A gap from dropping squares of the density: 5 electrons in 5 orbitals of ZnCl at 4.00 Å

ZnCl, with its nuclei 4.00 Å apart along z. We keep 5 electrons in 5 localized ROHF/def2-TZVP orbitals of the doublet, and freeze the other 42. Filled in the mean field: 1 = s(Cl), 2 = s(Zn). Half filled: 3 = pz(Cl). Empty: 4 = px(Zn), 5 = py(Zn).
H = Σ h_pq E_pq + ½ Σ (pq|rs) (E_pq E_rs − δ_qr E_ps), where E_pq = a†_p↑ a_q↑ + a†_p↓ a_q↓. It is defined by these rounded integrals, in millihartree, with h_pq = h_qp and (pq|rs) = (qp|rs) = (rs|pq). Any others are small, and are set to zero.
h11 = −2404, h22 = −1023, h33 = −1788, h44 = −792, h55 = −792, h12 = −15, h13 = 32, h23 = 96
(11|11) = 583, (11|22) = 137, (11|33) = 533, (11|44) = 126, (11|55) = 126, (22|22) = 310, (22|33) = 143, (22|44) = 279, (22|55) = 279, (33|33) = 536, (33|44) = 130, (33|55) = 130, (44|44) = 278, (44|55) = 247, (55|55) = 278
(12|12) = 1, (13|13) = 116, (23|23) = 7, (24|24) = 60, (25|25) = 60, (34|34) = 1, (35|35) = 1, (45|45) = 16
(11|12) = 1, (11|23) = −42, (22|13) = −17, (22|23) = 19, (33|12) = 2, (33|23) = −42, (44|13) = −14, (44|23) = 17, (55|13) = −14, (55|23) = 17
(12|13) = −11, (12|23) = −1, (13|23) = 1, (14|24) = −1, (15|25) = −1, (24|34) = 7, (25|35) = 7

The aim is a proved window on the lowest doublet level of one symmetry, with a gap that comes from an operator below H whose levels can be written down. The exact low levels and their states were computed first, by diagonalization. No proof relies on them, but they were used to pose the problem, and help to choose the symmetry, where to start, which bounds to try or keep and when to stop. A ket such as |udu20⟩ is the normalized, spin-adapted configuration with those occupations n1, n2, …, where u and d are single electrons that raise and lower the running spin by ½ (Condon–Shortley phases, creators in orbital order). Numbers are shown rounded, so 0.00 need not be exactly zero, and bounds are rounded outwards. Any number whose inputs aren't all shown comes from unrounded values, and a list of the lowest or largest may stop within a tie.

Setting up
Every term of H conserves the parity of n4 and of n5. E₁ ≤ E₂ ≤ … are the levels of H on the 22 doublet configurations of 5 electrons with n4 even and n5 even.
Measure energies from ⟨22u00|H|22u00⟩ = 2h11 + 2h22 + h33 + (11|11) + (22|22) + 4(11|22) + 2(11|33) + 2(22|33) − 2(12|12) − (13|13) − (23|23) = −2·2404 − 2·1023 − 1788 + 583 + 310 + 4·137 + 2·533 + 2·143 − 2 − 116 − 7 = −5974. The mean field of |22u00⟩, F_pq = h_pq + Σ_r n_r [(pq|rr) − ½(pr|rq)], has F11 = −1073, F22 = −300.5, F33 = −291, F44 = 87.5, F55 = 87.5, F12 = −12.5 and F23 = 21, with the rest at most 1 in size.
The lowest diagonal energies:
  |22u00⟩ at 0
  ⟨2u200|H|2u200⟩ = F33 − F22 + ½(33|33) − (22|33) + ½(23|23) = −291 + 300.5 + ½·536 − 143 + ½·7 = 138 (s(Zn) → pz(Cl))
  ⟨20u20|H|20u20⟩ = 2F44 − 2F22 + (22|22) + (44|44) − 4(22|44) + 2(24|24) = 2·87.5 + 2·300.5 + 310 + 278 − 4·279 + 2·60 = 368 (s(Zn)² → px(Zn)²)
  |20u02⟩ at 368, |u2200⟩ at 575, |2u020⟩ at 695

A trial state for E₁
Let ψ be the normalized lowest state in a trial space of selected configurations, with the mean μ (an upper bound), the residual r = (H − μ)ψ and the variance σ² = |r|². Select |22u00⟩. Then μ = 0.0 and σ² = 7300. Adding a configuration f, with residual r and Δ = H_ff − μ, should lower μ by the second-order gain √(Δ²/4 + r²) − Δ/2 ≈ r²/Δ. Each addition cancels its share of σ², but brings new residuals.
Candidates to add:
  |20u20⟩: r = 60, Δ = 368, gain 9.5, share 49%
  |20u02⟩ (s(Zn)² → py(Zn)²): r = 60, Δ = 368, gain 9.5, share 49%
Add both. Then μ = −17.9 and σ² = 440. If the first level is E and the second is at least β > μ, then ⟨(H − E)(H − β)⟩ ≥ 0 gives Temple's bound E ≥ μ − σ²/(β − μ), whose last term is the loss.

Dropping every square
For any occupations ν, put ρ_pp = n_p − ν_p and, for p < q, ρ_pq = E_pq + E_qp. With a and b running over these pairs, H = c + Σ u_a ρ_a + W, where W = ½ Σ (a|b) ρ_a ρ_b and u_pq = h_pq + Σ_r [ν_r (pq|rr) − ½(pr|rq)]. Any part of W with a positive definite matrix is a sum of squares and can be dropped, as in Onsager's argument.
Take ν from |22u00⟩, so that u_pq = F_pq + ½ Σ_r (ν_r − 1)(pr|rq):
  u11 = −1073 + ½(583 + 1) = −781
  u22 = −300.5 + ½(1 + 310 − 60 − 60) = −205
  u33 = −291 + ½(116 + 7 − 1 − 1) = −230.5
  u44 = 87.5 + ½(60 − 278 − 16) = −29.5
  u55 = 87.5 + ½(60 − 16 − 278) = −29.5
  u12 = −11, u13 = −1.5, u23 = 18
There W has the mean ½ Σ (pq|pq)⟨ρ_pq²⟩ = ½·116 + ½·7 + 60 + 60 + ½ + ½ = 182.5, so c = −182.5. The rounded matrix (a|b) is positive definite, by an exact check, once 0.5 is added to each (pq|pq) with p < q. As ρ_pq² ≤ 4, this shows that W ≥ −½·0.5·4·10 = −10. That leaves the one-electron operator 2010 + Σ u_pq E_pq. Rotating the orbitals within each symmetry to diagonalize u turns its diagonal into −781.2, −195.5, −239.8, −29.5 and −29.5. The lowest fillings in this sector:
  21200, one doublet: 2010 − 2·781.2 − 195.5 − 2·239.8 = −227.5
  22100, one doublet: −227.5 − 195.5 + 239.8 = −183.2
  20120, one doublet: −227.5 + 195.5 + 239.8 − 2·29.5 = 148.8
So E₁ ≥ −228 and E₂ ≥ −184. With β = −184, which isn't above μ, there's no bound yet.

Keeping squares within bonds
To keep more, split the orbitals into pieces, and keep back from W some squares within single pieces. Borrow ½ε ρ_pq² for each pair across pieces, with ε the least whole number that makes the rest positive definite given Σ ρ_pp = 0. For such a pair u ρ_pq − ½ε ρ_pq² ≥ −(|u| + ε) m, where m can be n_p + n_q, 2 or 4 − n_p − n_q, and we take these for ν_p + ν_q below, at and above 2. What remains is a sum of independent pieces, whose levels add.
The pieces are (2,4), orbital 1, orbital 3 and orbital 5. With nothing kept, ε = 1 and level 2 is β = −212, with nothing excited. Each round scans a grid of multiples for each square, and a grid of changes to all of them at once. Each row is the best of one scan.
Changing these multiples of squares, with any others as they were (a negative one is borrowed):
  15ρ24²: ε = 1, β = −185
  −25(ρ22 + ρ44)²: ε = 1, β = −212
  −100ρ11²: ε = 1, β = −212
  −100ρ33²: ε = 1, β = −212
  −50ρ55²: ε = 1, β = −212
Keep 15ρ24². Level 2 then has nothing excited. Another round finds nothing worth keeping.
Keeping 15ρ24², an exact check allows ε = 1. The pairs across pieces take c to −212 and the u_pp to −766.5, −174, −211, −31.5 and −31.5. Each piece's levels, for 0, 1, 2, … electrons:
  (2,4): 348; 189, 331.5; singlets 27, 202.5, 318 and triplet 142.5; −16.5, 126; −63
  orbital 1: 1533; 766.5; 0
  orbital 3: 211; 0; −211
  orbital 5: 0; −31.5; −63
The lowest sums that can be a doublet:
  one electron in (2,4) and two electrons in orbital 3: −212 + 189 + 0 − 211 + 0 = −234.0
  nothing excited: −212 + 26.9 + 0 + 0 + 0 = −185.1
  no electrons in (2,4), two electrons in orbital 3 and one electron in orbital 5: −212 + 348 + 0 − 211 − 31.5 = −106.5
So E₁ ≥ −234 and E₂ ≥ −186. With β = −186, which isn't above μ, there's no bound yet.

Keeping the Coulomb terms
For a diagonal bound, keep back C = ½κ Σ (pp|qq) ρ_pp ρ_qq − ½η Σ ρ_pp² from W, and borrow ½ε ρ_pq² for each p < q, with ε large enough that the rest is positive definite given Σ ρ_pp = 0. Since ρ_pq is at most m = 2 − |n_p + n_q − 2| in size, H is at least the diagonal B = c + Σ u_pp ρ_pp + C − Σ |u_pq| m − ½ε Σ m². Scan 21 pairs of κ and η. With β for level 2 of B, these rows have the best pair and some others:
  κ = 0 and η = 0: ε = 0.5, β = −207
  κ = 0.5 and η = 0: ε = 6.5, β = −162
  κ = 0.5 and η = 5: ε = 6.5, β = −167
  κ = 0.5 and η = 10: ε = 6, β = −167
  κ = 0.5 and η = 20: ε = 5.5, β = −172
  κ = 0.5 and η = 40: ε = 5, β = −187
  κ = 0.8 and η = 0: ε = 27.5, β = −288
With κ = 0.5 and η = 0, an exact check allows ε = 6.5, and B is lowest in this sector for these occupations:
  22100, one doublet: −182.5 + 0 + 0 − 19.5 − 65 = −267
  21200, one doublet: −182.5 − 25.5 + 140 − 29 − 65 = −162
  20120, one doublet: −182.5 + 351 + 30 − 41.5 − 65 = 92
So E₁ ≥ −267 and E₂ ≥ −162. With β = −162, which isn't above μ, there's no bound yet.

Giving the squares back to the lowest configurations
On |22u00⟩, |2u200⟩, |20u20⟩ and |20u02⟩, B is −267, −162, 92 and 92, whereas H_ff is 0, 138, 368 and 368. On the rest, B ≥ 248. Of four such sets of lowest configurations that were tried, this one best combines a wide gap with a small matrix.
Let i and j run over a model space, and on the span of the other configurations let H be at least a diagonal matrix with entries b_f > e. Completing the square in their amplitudes folds them into the effective Hamiltonian M_ij = H_ij − Σ_f H_if H_fj/(b_f − e) (Löwdin's partitioning). As H − e has no more negative eigenvalues than M − e, and M falls as e rises, level k is at least the lesser of e and M's k-th eigenvalue.
Fold into |22u00⟩, |2u200⟩, |20u20⟩ and |20u02⟩, with b_f = B_f and e = 135. This e is a round value near the best one, which was found numerically. The largest terms:
  |2u020⟩: couplings −7, 1, 50, 0; H_ff = 695, b_f − e = 114
  |2u002⟩: couplings −7, 1, 0, 50; H_ff = 695, b_f − e = 114
  |u2200⟩: couplings 1, 11, 0, 0; H_ff = 575, b_f − e = 169
  |udu20⟩: couplings 1.4, 0, −16, 0; H_ff = 1214.5, b_f − e = 642
  |udu02⟩: couplings 1.4, 0, 0, −16; H_ff = 1214.5, b_f − e = 642
  |0u220⟩: couplings 0, 0, 11, 0; H_ff = 1900, b_f − e = 1267
Then:
  M11 = 0 − 7²/114 − 7²/114 − 1²/169 − … = −1
  M22 = 138 − 11²/169 − 1²/114 − 1²/114 − … = 137
  M33 = 368 − 50²/114 − 16²/642 − 11²/1267 − … = 346
  M44 = 368 − 50²/114 − 16²/642 − 11²/1267 − … = 346
  M13 = 60 + 7·50/114 + 1.4·16/642 = 63
M's lower triangle:
  |22u00⟩: −1
  |2u200⟩: 0.1, 137
  |20u20⟩: 63, −7, 346
  |20u02⟩: 63, −7, 16, 346
Its eigenvalues are −22, 137, 330 and 383. So E₂ ≥ 135. With β = 135, E₁ ≥ −17.914 − 440/152.9 = −20.80.

Improving the trial state for E₁
Candidates to add:
  |2u020⟩ (s(Zn) pz(Cl) → px(Zn)²): r = −0.146·50 − 0.978·7 = −14.15, Δ = 713, gain 0.28, share 46%
  |2u002⟩ (s(Zn) pz(Cl) → py(Zn)²): r = −0.146·50 − 0.978·7 = −14.15, Δ = 713, gain 0.28, share 46%
  |udu20⟩: r = 0.146·16.3 + 0.978·1.41 = 3.76, Δ = 1232, gain 0.0115, share 3%
  |udu02⟩: r = 0.146·16.3 + 0.978·1.41 = 3.76, Δ = 1232, gain 0.0115, share 3%
Add |2u020⟩ and |2u002⟩, the best two of these for the window. Then μ = −18.467 and σ² = 38.5. So E₁ ≥ −18.467 − 38.5/153 = −18.719.

Result
So E₁ lies in [−18.719, −18.467], a window of 0.252. Diagonalization gives E₁ = −18.5232 and E₂ = 137 (computed).
Temple's loss with each β, for the states with σ² = 440 and 38.5:
  no squares kept, β = −184: no bound
  squares within bonds, β = −186: no bound
  Coulomb terms, β = −162: no bound
  folding, β = 135: 2.9 and 0.25
  the exact E₂, β = 137: 2.8 and 0.25

A second case: 5 electrons in a quartet, with the same Hamiltonian

The aim is a proved window on the lowest quartet level of one symmetry, with a gap that comes from an operator below H whose levels can be written down. Again the exact levels and states were used to pose the problem, and help to choose the symmetry, where to start, which bounds to try or keep and when to stop.

Setting up
Every term of H conserves the parity of n4 and of n5. E₁ ≤ E₂ ≤ … are the levels of H on the 6 quartet configurations of 5 electrons with n4 even and n5 odd.
Measure energies from ⟨2uu0u|H|2uu0u⟩ = −5869. The mean field of |2uu0u⟩ has F11 = −1083.5, F22 = −206.5, F33 = −301, F44 = 77.5, F55 = −22.5, F12 = −12 and F23 = 25, with the rest at most 1.5 in size.
The lowest diagonal energies:
  |2uu0u⟩ at 0
  ⟨uu20u|H|uu20u⟩ = F33 − F11 + ½(33|33) − (11|33) − ½(12|12) + ½(13|13) + ½(23|23) + ½(35|35) = −301 + 1083.5 + ½·536 − 533 − ½ + ½·116 + ½·7 + ½ = 579 (s(Cl) → pz(Cl))
  ⟨u2u0u|H|u2u0u⟩ = F22 − F11 + ½(22|22) − (11|22) + ½(12|12) − ½(13|13) + ½(23|23) + ½(25|25) = −206.5 + 1083.5 + ½·310 − 137 + ½ − ½·116 + ½·7 + ½·60 = 871 (s(Cl) → s(Zn))
  |u0u2u⟩ at 1240

A trial state for E₁
Select |2uu0u⟩. Then μ = 0.0 and σ² = 146.
Candidates to add:
  |u2u0u⟩: r = 12, Δ = 871, gain 0.17, share 99%
Add it. Then μ = −0.17 and σ² = 2.80.

Dropping every square
Take ν from |2uu0u⟩, so that u_pq = F_pq + ½ Σ_r (ν_r − 1)(pr|rq):
  u11 = −1083.5 + ½(583) = −792
  u22 = −206.5 + ½(1 − 60) = −236
  u33 = −301 + ½(116 − 1) = −243.5
  u44 = 77.5 + ½(−278) = −61.5
  u55 = −22.5 + ½(−16) = −30.5
  u12 = −11, u13 = 1.5, u23 = 16
There W has the mean ½ Σ (pq|pq)⟨ρ_pq²⟩ = ½ + ½·116 + ½·60 + ½ + ½·16 = 97, so c = −97. The rounded matrix (a|b) is positive definite, by an exact check, once 0.5 is added to each (pq|pq) with p < q. As ρ_pq² ≤ 4, this shows that W ≥ −½·0.5·4·10 = −10. That leaves the one-electron operator 1987 + Σ u_pq E_pq. Rotating the orbitals within each symmetry to diagonalize u turns its diagonal into −792.2, −223.2, −256.1, −61.5 and −30.5. The lowest fillings in this sector:
  21101, one quartet: 1987 − 2·792.2 − 223.2 − 256.1 − 30.5 = −107.2
  11201, one quartet: −107.2 + 792.2 − 256.1 = 428.9
  12101, one quartet: −107.2 + 792.2 − 223.2 = 461.8
So E₁ ≥ −108 and E₂ ≥ 428. With β = 428, E₁ ≥ −0.165296 − 2.80/428 = −0.1719.

Keeping the Coulomb terms
Scan 21 pairs of κ and η. With β for level 2 of B, these rows have the best pair and some others:
  κ = 0 and η = 0: ε = 0.5, β = 406.5
  κ = 0.5 and η = 0: ε = 6.5, β = 354
  κ = 0.8 and η = 0: ε = 27.5, β = 131
  κ = 1 and η = 5: ε = 898, β = −9444.5
  κ = 1 and η = 10: ε = 443.5, β = −4450
  κ = 1 and η = 20: ε = 216.5, β = −1963
  κ = 1 and η = 40: ε = 104, β = −745.5
With κ = 0 and η = 0, an exact check allows ε = 0.5, and B is lowest in this sector for these occupations:
  21101, one quartet: −97 + 0 + 0 − 44.5 − 5.5 = −147
  11201, one quartet: −97 + 548.5 + 0 − 39.5 − 5.5 = 406.5
  12101, one quartet: −97 + 556 + 0 − 30 − 5.5 = 423.5
So E₁ ≥ −147 and E₂ ≥ 406. With β = 406, E₁ ≥ −0.165296 − 2.80/406 = −0.1722.
Keeping squares within bonds was also tried, but no square gains enough to keep. Treating the lowest few configurations exactly was also tried, and gives β = 571 in the best try (computed), but the simpler bounds above are kept.

Improving the trial state for E₁
Candidates to add:
  |uu20u⟩: r = 1.00 + 0.01377·48 = 1.661, Δ = 579, gain 0.0048, share 99%
Add it. Then μ = −0.17008 and σ² = 0.0431. So E₁ ≥ −0.17008 − 0.0431/428 = −0.17019.

Result
So E₁ lies in [−0.17019, −0.17008], a window of 0.00011. Diagonalization gives E₁ = −0.170112 and E₂ = 571 (computed).
Temple's loss with each β, for the states with σ² = 2.80 and 0.0431:
  no squares kept, β = 428: 0.0065 and 0.00010
  Coulomb terms, β = 406: 0.0069 and 0.00011
  the exact E₂, β = 571: 0.0049 and 0.000075